Temple's bound for LiH₄⁶⁺ as a piece of the face-centred cubic lattice

Nuclei 1–5, of charges 1, 1, 3, 1, 1, are fixed at (0,1,0), (1,0,0), (2,1,0), (2,2,1) and (3,1,1), in units of 1.2/√2. An electron in ℝ³, at distances r₁, …, r₅ from them, has H = −½Δ − 1/r₁ − 1/r₂ − 3/r₃ − 1/r₄ − 1/r₅ in atomic units. We enclose its ground energy E from a trial function's mean ⟨H⟩ and variance σ².

Bounds are rounded outwards (lower ones down, upper ones up), and gaps come from the printed numbers. Each basis's ⟨H⟩ and Eckart's numerator are rounded up, and ρ and Eckart's denominator down.

The point group is C₁, and no two sites are equivalent. The distances, which the sums use unrounded, are
site | to 1 | to 2 | to 3 | to 4 | to 5 | others' charge/distance, summed | ⟨H⟩ in its 1s orbital
1 | 0 | 1.2 | 1.70 | 2.08 | 2.68 | 3.45 | −3.60
2 | 1.2 | 0 | 1.2 | 2.08 | 2.08 | 4.30 | −4.08
3 | 1.70 | 1.2 | 0 | 1.2 | 1.2 | 3.09 | −7.58
4 | 2.08 | 2.08 | 1.2 | 0 | 1.2 | 4.30 | −4.08
5 | 2.68 | 2.08 | 1.2 | 1.2 | 0 | 4.19 | −3.99

If ρ is at most the next level, then ⟨(H−E)(H−ρ)⟩ ≥ 0, so E ≥ ⟨H⟩ − σ²/(ρ − ⟨H⟩) once ⟨H⟩ < ρ. Birman–Schwinger with N Sturmian shells on each of the 5 sites and a bounded tail certifies these floors under the first three levels:
N | lowest | second | third | time
2 | −9.47 | −5.30 | −5.16 | 30 ms
4 | −7.98 | −4.44 | −4.37 | 80 ms
6 | −7.75 | −4.38 | −4.24 | 0.4 s
8 | −7.68 | −4.37 | −4.20 | 3.7 s
9 | −7.664 | −4.364 | −4.191 | 7.1 s
So take ρ = −4.37.

As a first trial function u, add up
4e^(−r₃²) + 10e^(−8r₃²).
With T = −½Δ and V = T − H, normalized u has ⟨T⟩ = 3.45, ⟨V⟩ = 10.76, ‖Tu‖² = 42.4, 2⟨Tu,Vu⟩ = 135.6 and ⟨V²⟩ = 168.5. So ⟨H⟩ is in [−7.31, −7.30] and σ² = ‖Hu‖² − ⟨H⟩² ≈ 42.4 − 135.6 + 168.5 − 53.4, from unrounded integrals, is at most 21.9, which gives E ≥ −7.31 − 21.9/2.93 ≥ −14.8.

Now give each site Gaussians with exponents 0.2×2.5ʲ, j = 0–31 for s, 1–10 for p, 1–6 for d and 2–4 for f; the interval integrals take 17 s. Temple uses the Ritz vector, and Lehmann's bound is Temple's maximized over the basis, which grows in j or in angular momentum, whichever gives the smaller σ². The split is the percentage of σ² within 0.04 of a site, from 0.04 to 0.4, and beyond 0.4 (uncertified).
basis | size | ⟨H⟩ | σ² ≤ | split | Temple | Lehmann | its gap/(−E)
s, j≤3 | 20 | −7.165 | 20.2 | 38/54/8 | −14.40 | −10.06 | 38%
s, j≤6 | 35 | −7.585 | 15.3 | 86/13/1 | −12.35 | −9.39 | 24%
s, j≤10 | 55 | −7.598 | 3.16 | 96/1/3 | −8.58 | −8.31 | 9.3%
s, j≤15 | 80 | −7.598 | 0.439 | 73/6/21 | −7.74 | −7.73 | 1.7%
s, j≤20 | 105 | −7.5984 | 0.153 | 21/17/62 | −7.646 | −7.641 | 0.56%
sp, j≤20 | 255 | −7.6153 | 0.0451 | 74/6/20 | −7.630 | −7.629 | 0.18%
sp, j≤25 | 280 | −7.61539 | 0.0157 | 25/17/58 | −7.6203 | −7.6194 | 0.053%
spd, j≤25 | 430 | −7.61597 | 0.00474 | 72/7/21 | −7.6175 | −7.6173 | 0.017%
spd, j≤31 | 460 | −7.615977 | 0.00173 | 23/19/58 | −7.61651 | −7.61636 | 0.0050%
spdf, j≤31 | 565 | −7.616009 | 0.000464 | 49/13/38 | −7.61616 | −7.61614 | 0.0017%
In the last row Temple's bound is 0.000464/3.25 ≈ 0.00014 under ⟨H⟩, and beats the Sturmian floor −7.664.

Raising the top exponent from 1907 to 186265 divides σ² by 7.2 and lifts Temple's bound by 0.84, while the unrounded ⟨H⟩ moves by 6×10⁻⁵. A missing cusp costs variance in proportion to (charge × ψ)² at the site. The best ψ has |ψ| = 0.034 at {1}, |ψ| = 0.14 at {2}, |ψ| = 2.9 at {3}, |ψ| = 0.15 at {4} and |ψ| = 0.14 at {5}, which, counting every site, predicts shares of <1%, <1%, 100%, <1% and <1%; within 0.04 of the sites, the row s, j≤10 has <1%, <1%, 100%, <1% and <1%.

Leaving out some of the 565 functions moves the two unrounded bounds as follows:
left out | ⟨H⟩ rises by | Lehmann falls by
j>10 | 6.0×10⁻⁵ | 0.50
exponents up to 0.5 | 0.00017 | 0.00028
p | 0.0028 | 0.0056
d | 0.00040 | 0.0016
f | 3.2×10⁻⁵ | 0.00022
those on {1} | 4.6×10⁻⁵ | 9.4×10⁻⁵
those on {2} | 0.00058 | 0.00088
those on {3} | 0.87 | 1.3
those on {4} | 0.00065 | 0.0012
those on {5} | 0.00060 | 0.0010

With ρ = −5.3 from N = 2, Temple's last gap would be 0.00020 in place of 0.00014. Lehmann's method with two levels under ρ = −4.2 gives E ≥ −7.61613. Its floor for the second level, with the second Ritz value, puts that level in [−4.3604, −4.3592], which is [3.2556, 3.2570] above E. By Eckart's inequality, at most (⟨H⟩ − E)/(ρ − E) ≤ 0.00013/3.24 ≤ 4.1×10⁻⁵ of the last Ritz vector's squared norm lies outside the true state. Altogether −7.61613 ≤ E ≤ −7.616009.